Completing the square for HeH₄⁵⁺ as a trigonal bipyramid

Nuclei 1–3 (charge 1) are at height z = 0, 0.6 from the z axis, at azimuths 0°, 120° and 240°; nucleus 4 (charge 2) is at (0,0,1); nucleus 5 (charge 1) is at (0,0,−1). They are held fixed. An electron in ℝ³, at distances r₁, …, r₅ from them, has H = −½Δ − 1/r₁ − 1/r₂ − 1/r₃ − 2/r₄ − 1/r₅ in atomic units. We bound its ground energy E from below by an inequality that holds point by point.

Bounds are rounded outwards (lower ones down, upper ones up). Gaps, and the percentages of them closed, come from the printed numbers.

For any real vector field F, ‖∇ψ + Fψ‖² ≥ 0 shows that E is at least the infimum of W = V + ½div F − ½|F|², V being H's potential. With unit vectors uᵢ pointing away from the nuclei, div uᵢ = 2/rᵢ. So F = u₁ + u₂ + u₃ + 2u₄ + u₅ cancels V exactly, but reaches |F| = 6 far away and proves only E ≥ −18.

The point group C₃v makes the sites within {1–3} equivalent. The distances are
site | to 1 | to 2 | to 3 | to 4 | to 5
1 | 0 | 1.04 | 1.04 | 1.17 | 1.17
4 | 1.17 | 1.17 | 1.17 | 0 | 2
5 | 1.17 | 1.17 | 1.17 | 2 | 0

Keep those cusps but let F = Σ fᵢuᵢ weaken with tᵢ = rᵢ/(rᵢ + 1). Then V + ½div F = Σ [(fᵢ − Zᵢ)/rᵢ + ½uᵢ·∇fᵢ], Zᵢ being the charges. Tuning the coefficients, and then searching among round ones nearby, gives
f₁ = 1 − 2.5t₁ − 1.7t₁² + 0.9t₁(t₂+t₃) + 1.5t₁t₄ + 1.6t₁t₅,
f₄ = 2 − 1.4t₄ − 4.1t₄² + 1.4t₄(t₁+t₂+t₃) − 0.8t₄t₅,
f₅ = 1 − 0.4t₅ − 2.3t₅² − 0.1t₅(t₁+t₂+t₃) + 0.3t₅t₄,
and the others by symmetry. Far away every t is 1, so Σ fᵢ = 3×1.7 + (−0.1) + (−1.7) = 3.3 and W = −5.445. At some nearer points, in floating point, with W from the two rounded columns before it:
point | all tᵢ | all fᵢ | V + ½div F | ½F² | W
centroid | 0.38 0.38 0.38 0.50 0.50 | 0.66 0.66 0.66 0.86 0.24 | −5.553 | 0.191 | −5.744
midway 1–2 | 0.34 0.34 0.47 0.51 0.51 | 0.74 0.74 0.48 0.83 0.21 | −5.183 | 0.478 | −5.661
midway 1–4 | 0.37 0.48 0.48 0.37 0.60 | 0.73 0.50 0.50 1.44 −0.10 | −4.940 | 0.499 | −5.439
midway 1–5 | 0.37 0.48 0.48 0.60 0.37 | 0.72 0.49 0.49 0.61 0.56 | −4.428 | 1.004 | −5.432
1 beyond 1, seen from the centroid | 0.50 0.66 0.66 0.65 0.65 | 0.94 0.63 0.63 0.66 −0.24 | −1.910 | 3.282 | −5.192
At a nucleus W stays finite, but can depend on the direction of approach: −5.14 ± 0.45 at 1, −4.80 ± 0.61 at 4 and −5.00 ± 0.48 at 5. The lowest value that a search finds is −5.756, at the distances 1.1, 1.4, 1.1, 0.47, 2.0 from the nuclei. Points prove nothing between them, so interval arithmetic covers space, up to symmetry, with about 40000 boxes, and proves W ≥ −5.76 in all of them and beyond. Hence E ≥ −5.76.

W is concave in the coefficients, so tuning them is a convex problem. The proved floors below come from unrounded coefficients, tuned with a penalty on their size and a margin far away to spare boxes; the last column is the optimum without those, on sample points and uncertified. If ten million boxes give no proof, the penalty is raised, and the table counts only the last try. Gaps are measured from the top of −5.5493 ≤ E ≤ −5.5451, which 16 Sturmian shells give in 1.8 s.
terms in fᵢ | coefficients | E ≥ | gap/(−E) | boxes | time | optimum
tᵢ | 3 | −8.65 | 56% | 2000 | 0.3 s | −8.62
up to tᵢ² | 6 | −7.31 | 32% | 20000 | 0.2 s | −7.24
up to tᵢ⁴ | 12 | −6.28 | 13% | 70000 | 0.4 s | −6.24
up to tᵢ², tᵢtⱼ | 13 | −5.7 | 2.8% | 1000000 | 3.8 s | −5.68
up to tᵢ³, tᵢtⱼ | 16 | −5.613 | 1.2% | 7000000 | 21 s | −5.612
up to tᵢ⁴, tᵢtⱼ, tᵢ²tⱼ, tᵢtⱼ² | 33 | −5.581 | 0.65% | 4000000 | 13 s | −5.567

From the optimum −7.24, two more powers of tᵢ close 59% of the gap, and the products tᵢtⱼ instead close 92%. Leaving out one product and its symmetric partners lowers the optimum −5.68 to −5.77 for t₁t₄ (1.17 apart), −5.75 for t₁t₅ (1.17 apart) and −5.74 for t₄t₅ (2 apart), but widens the fourth row's optimal gap by under a fifth for t₁t₂ (1.04 apart).